Three-index conditions on a few orbitals: formamidine (H₂NCHNH), (8e, 7o)

The model geometry is C1, with these bond lengths in Å: C–N1 1.36; C–N2 1.26; N1–H1 1.01; N1–H2 1.00; C–H3 1.09; N2–H4 1.02. Angles: N2–C–N1 128°, H3–C–N1 114°, H1–N1–C 119°, H2–N1–C 121°, H4–N2–C 114°. Dihedrals: N2–C–N1–H1 −8°, H2–N1–C–N2 −172°, H4–N2–C–N1 2°, H3–C–N1–H1 174°. H is the Coulomb Hamiltonian of 8 electrons in the 7 natural orbitals of a singlet CASSCF/cc-pVDZ solution, with 8 inner orbitals kept full. This finite model is defined by its integrals in double precision, and its lower bounds say nothing about the continuum.

Orbitals (main atomic weights):
1: π(C–N1); N1 2p 84%, C 2p 14%
2: σ(C–N); N1 2p 34%, C 2s 21%, C 2p 20%
3: σ(C–N); N2 2p 40%, C 2p 36%
4: π(C–N2); N2 2p 63%, C 2p 31%
5: π*(C–N); C 2p 54%, N2 2p 36%
6: σ*(C–N); C 2s 39%, N2 2p 19%, C 2p 15%
7: σ*(C–N); C 2p 49%, N1 2p 16%, N2 2p 10%

The determinant Φ with occupations |2222000⟩ lies at −149.0896 hartree. E is H's lowest singlet eigenvalue, in millihartree (mEh) from there, and −E will be called the correlation energy. On which orbitals must T1 and T2′ be imposed to mend the DQG lower bound?

Energy bounds are rounded outwards (lower ones down, upper ones up). The gaps and percentages that follow come from the printed numbers.

⟨H⟩ is linear in the one- and two-electron density matrices (the moments), so its minimum under conditions that every state obeys is a lower bound, here certified in interval arithmetic. The minimizing moments are called the optimum. With annihilators a, occupations n = a†a and their total N, ⟨B†B⟩ ≥ 0 for any linear combination B of monomials aa (D), a†a† (Q) or a†a (G). For aaa (T1) or a†aa (T2), the three-electron terms cancel in ⟨B†B + BB†⟩ ≥ 0. T2′ is ⟨B†B + CC†⟩ ≥ 0, where C is of type a†aa and B adds single annihilators to it. The moments are spin-invariant, and obey the sum rules ⟨X(N − 8)⟩ = ⟨XS_z⟩ = 0 for X = 1 or a†a.

Full CI (490 singlet functions) gives a state Ψ with the leading weights |2222000⟩ 0.953, |2220200⟩ 0.021, |2211110⟩ 0.0055, |2112011⟩ 0.0029, |2211101⟩ 0.0022, |2121110⟩ 0.0019 and occupations 1.993, 1.985, 1.980, 1.946, 0.060, 0.021, 0.014. Ψ proves E ≤ −83.341 and is numerically exact, so a lower bound's gap to that is its own slack. DQG gives E ≥ −88.37 in 0.5 s, a gap of 5.029 mEh, or 6.0% of the correlation energy.

Restricted to k orbitals, T1 and T2′ are matrices with one row for each operator, or k(2k² − k + 1) spin-adapted rows. The DQG optimum, with (uncertified) occupations 1.990, 1.983, 1.980, 1.942, 0.067, 0.022, 0.016, violates them by over 10⁻⁵ on 0 of the 21 pairs, 18 of the 35 triples and 30 of the 35 quadruples of orbitals. An eigenvalue is the least value of a condition's mean square over B with coefficients of norm 1. Each line below adds the conditions on one of the most violated sets to DQG, or on all sets of a size at once, as separate matrices.
orbitals | rows | lowest eigenvalue | E ≥ | DQG gap closed
{4,6,7} | 48 | −0.0020 | −88.30 | 1.4%
{3,6,7} | 48 | −0.0017 | −88.23 | 2.8%
{1,4,6} | 48 | −0.0011 | −88.35 | 0.4%
{2,3,6,7} | 116 | −0.0029 | −87.47 | 18%
{3,4,6,7} | 116 | −0.0028 | −88.05 | 6.4%
{1,4,6,7} | 116 | −0.0026 | −88.26 | 2.2%
{2,4,6,7} | 116 | −0.0025 | −88.25 | 2.4%
all pairs | 294 | – | −88.37 | 0%
all triples | 1680 | – | −88.09 | 5.6%
all quadruples | 4060 | – | −87.22 | 23%

Now grow the best of those quadruples, 2, 3 [σ(C–N)] and 6, 7 [σ*(C–N)], by adding each time the orbital that exposes the lowest eigenvalue. The DQG optimum violates T1 on the set. For B = a₇↑a₆↑a₃↑ (braces are anticommutators), {B†, B} = n₃↑n₆↑n₇↑ + (1−n₃↑)(1−n₆↑)(1−n₇↑) = 1 − n₃↑ − n₆↑ − n₇↑ + n₃↑n₆↑ + n₃↑n₇↑ + n₆↑n₇↑ has the mean 0.0003 in Ψ, but −0.0007 in that optimum.
The DQG optimum violates T2′ on the set. Take B₁ = a†₇↓a₆↑a₃↑ and B₂ = a†₆↓a₇↑a₃↑.
rounded mean of | Ψ | DQG
{B₁†, B₁} = n₃↑n₆↑(1−n₇↓) + (1−n₃↑)(1−n₆↑)n₇↓ = n₇↓ + n₃↑n₆↑ − n₃↑n₇↓ − n₆↑n₇↓ | 0.0056 | 0.0059
{B₂†, B₂} = n₃↑(1−n₆↓)n₇↑ + (1−n₃↑)n₆↓(1−n₇↑) | 0.0034 | 0.0007
{B₁†, B₂} = −[n₃↑ + (1−n₃↑)]a†₆↑a†₆↓a₇↓a₇↑ = −a†₆↑a†₆↓a₇↓a₇↑ | −0.0024 | −0.0035
In the last column the cross term's size exceeds the Cauchy–Schwarz limit √(0.0059×0.0007) = 0.0020. For B = B₁ + 2B₂, ⟨B†B + BB†⟩ = 0.0059 + 4×0.0007 − 4×0.0035 = −0.0053, against 0.0096 in Ψ. With 116 rows on {2,3,6,7} (0.4 s), E ≥ −87.47: 18% of the DQG gap is closed.

Adding orbital 1, 4 or 5 would expose an eigenvalue of −0.0013, −0.0034 or −0.0013, so 4 [π(C–N2)] is next. The previous optimum violates T1 on the enlarged set. Take B₁ = a₇↑a₄↓a₃↑, B₂ = a₆↓a₄↑a₃↑ and B₃ = a₆↑a₄↓a₃↑.
rounded mean of | Ψ | optimum
{B₁†, B₁} = n₃↑n₄↓n₇↑ + (1−n₃↑)(1−n₄↓)(1−n₇↑) = 1 − n₃↑ − n₄↓ − n₇↑ + n₃↑n₄↓ + n₃↑n₇↑ + n₄↓n₇↑ | 0.0046 | 0.0047
{B₂†, B₂} = n₃↑n₄↑n₆↓ + (1−n₃↑)(1−n₄↑)(1−n₆↓) | 0.0065 | 0.0047
{B₃†, B₃} = n₃↑n₄↓n₆↑ + (1−n₃↑)(1−n₄↓)(1−n₆↑) | 0.0054 | 0.0036
{B₁†, B₂} = [n₃↑ + (1−n₃↑)]a†₄↓a†₇↑a₆↓a₄↑ = a†₄↓a†₇↑a₆↓a₄↑ | 0.0006 | 0.0011
{B₁†, B₃} = [n₃↑n₄↓ − (1−n₃↑)(1−n₄↓)]a†₇↑a₆↑ = −(1 − n₃↑ − n₄↓)a†₇↑a₆↑ | −0.0032 | −0.0041
{B₂†, B₃} = [n₃↑ + (1−n₃↑)]a†₄↑a†₆↓a₆↑a₄↓ = a†₄↑a†₆↓a₆↑a₄↓ | 0.0010 | 0.0019
For B = 2B₁ − B₂ + 2B₃, the last column gives ⟨B†B + BB†⟩ = 4×0.0047 + 0.0047 + 4×0.0036 − 4×0.0011 − 8×0.0041 − 4×0.0019 = −0.0069, against 0.0145 in Ψ.
The previous optimum violates T2′ on the enlarged set. Take B₁ = a†₆↓a₇↑a₂↑, B₂ = a†₆↓a₆↑a₃↑ and B₃ = a†₄↓a₄↑a₃↑, with {B₁†, B₃} = 0.
rounded mean of | Ψ | optimum
{B₁†, B₁} = n₂↑(1−n₆↓)n₇↑ + (1−n₂↑)n₆↓(1−n₇↑) = n₆↓ − n₂↑n₆↓ + n₂↑n₇↑ − n₆↓n₇↑ | 0.00557 | 0.00656
{B₂†, B₂} = n₃↑n₆↑(1−n₆↓) + (1−n₃↑)(1−n₆↑)n₆↓ | 0.00430 | 0.00325
{B₃†, B₃} = n₃↑n₄↑(1−n₄↓) + (1−n₃↑)(1−n₄↑)n₄↓ | 0.00365 | 0.00316
{B₁†, B₂} = [(1−n₆↓) + n₆↓]a†₂↑a†₇↑a₆↑a₃↑ = a†₂↑a†₇↑a₆↑a₃↑ | −0.00419 | −0.00425
{B₂†, B₃} = [n₃↑ + (1−n₃↑)]a†₄↓a†₆↑a₆↓a₄↑ = a†₄↓a†₆↑a₆↓a₄↑ | 0.00096 | 0.00188
For B = B₁ + 2B₂ − B₃, the last column gives ⟨B†B + BB†⟩ = 0.00656 + 4×0.00325 + 0.00316 − 4×0.00425 − 4×0.00188 = −0.00180, against 0.00582 in Ψ. With 230 rows on {2,3,4,6,7} (0.8 s), E ≥ −87.01: 27% of the DQG gap is closed.

Adding orbital 1 or 5 would expose an eigenvalue of −0.0011 or −0.0033, so 5 [π*(C–N)] is next. The previous optimum violates T1 on the enlarged set. Take B₁ = a₆↑a₅↑a₄↑ and B₂ = a₇↑a₅↑a₄↑.
rounded mean of | Ψ | optimum
{B₁†, B₁} = n₄↑n₅↑n₆↑ + (1−n₄↑)(1−n₅↑)(1−n₆↑) = 1 − n₄↑ − n₅↑ − n₆↑ + n₄↑n₅↑ + n₄↑n₆↑ + n₅↑n₆↑ | 0.0006 | 0.0005
{B₂†, B₂} = n₄↑n₅↑n₇↑ + (1−n₄↑)(1−n₅↑)(1−n₇↑) | 0.0011 | 0.0005
{B₁†, B₂} = [n₄↑n₅↑ − (1−n₄↑)(1−n₅↑)]a†₆↑a₇↑ = −(1 − n₄↑ − n₅↑)a†₆↑a₇↑ | −0.0006 | −0.0010
In the last column the cross term's size exceeds the Cauchy–Schwarz limit √(0.0005×0.0005) = 0.0005. For B = B₁ + B₂, ⟨B†B + BB†⟩ = 0.0005 + 0.0005 − 2×0.0010 = −0.0010, against 0.0005 in Ψ.
The previous optimum violates T2′ on the enlarged set. Take B₁ = a†₄↓a₆↑a₄↑, B₂ = a†₂↓a₅↑a₄↑ and B₃ = a†₃↓a₅↑a₄↑.
rounded mean of | Ψ | optimum
{B₁†, B₁} = n₄↑(1−n₄↓)n₆↑ + (1−n₄↑)n₄↓(1−n₆↑) = n₄↓ − n₄↑n₄↓ + n₄↑n₆↑ − n₄↓n₆↑ | 0.00604 | 0.00542
{B₂†, B₂} = (1−n₂↓)n₄↑n₅↑ + n₂↓(1−n₄↑)(1−n₅↑) | 0.00147 | 0.00096
{B₃†, B₃} = (1−n₃↓)n₄↑n₅↑ + n₃↓(1−n₄↑)(1−n₅↑) | 0.00116 | 0.00070
{B₁†, B₂} = −[n₄↑ + (1−n₄↑)]a†₂↓a†₆↑a₅↑a₄↓ = −a†₂↓a†₆↑a₅↑a₄↓ | −0.00080 | −0.00122
{B₁†, B₃} = −[n₄↑ + (1−n₄↑)]a†₃↓a†₆↑a₅↑a₄↓ = −a†₃↓a†₆↑a₅↑a₄↓ | −0.00099 | −0.00150
{B₂†, B₃} = −[n₄↑n₅↑ − (1−n₄↑)(1−n₅↑)]a†₃↓a₂↓ = (1 − n₄↑ − n₅↑)a†₃↓a₂↓ | −0.00082 | −0.00057
For B = B₁ + 2B₂ + 2B₃, the last column gives ⟨B†B + BB†⟩ = 0.00542 + 4×0.00096 + 4×0.00070 − 4×0.00122 − 4×0.00150 − 8×0.00057 = −0.00338, against 0.00284 in Ψ. With 402 rows on {2,3,4,5,6,7} (1.5 s), E ≥ −85.43: 58% of the DQG gap is closed.

Orbital 1 [π(C–N1)] comes last. With 644 rows on {1,2,3,4,5,6,7} (5.5 s), E ≥ −83.546: 96% of the DQG gap is closed, and 0.205 mEh (0.25% of the correlation energy) is left.

Leaving one orbital out loses part of the full gain, from DQG to T1 and T2′ on all orbitals:
orbital | occupation in Ψ | E ≥ | share of the full gain lost
1 [π(C–N1)] | 1.993 | −85.43 | 39%
2 [σ(C–N)] | 1.985 | −87.15 | 75%
3 [σ(C–N)] | 1.980 | −87.35 | 79%
4 [π(C–N2)] | 1.946 | −86.15 | 54%
5 [π*(C–N)] | 0.060 | −86.23 | 56%
6 [σ*(C–N)] | 0.021 | −87.55 | 83%
7 [σ*(C–N)] | 0.014 | −87.26 | 77%

So 6 of the 7 orbitals, with 62% of the rows, bring 61% of what all 7 gain.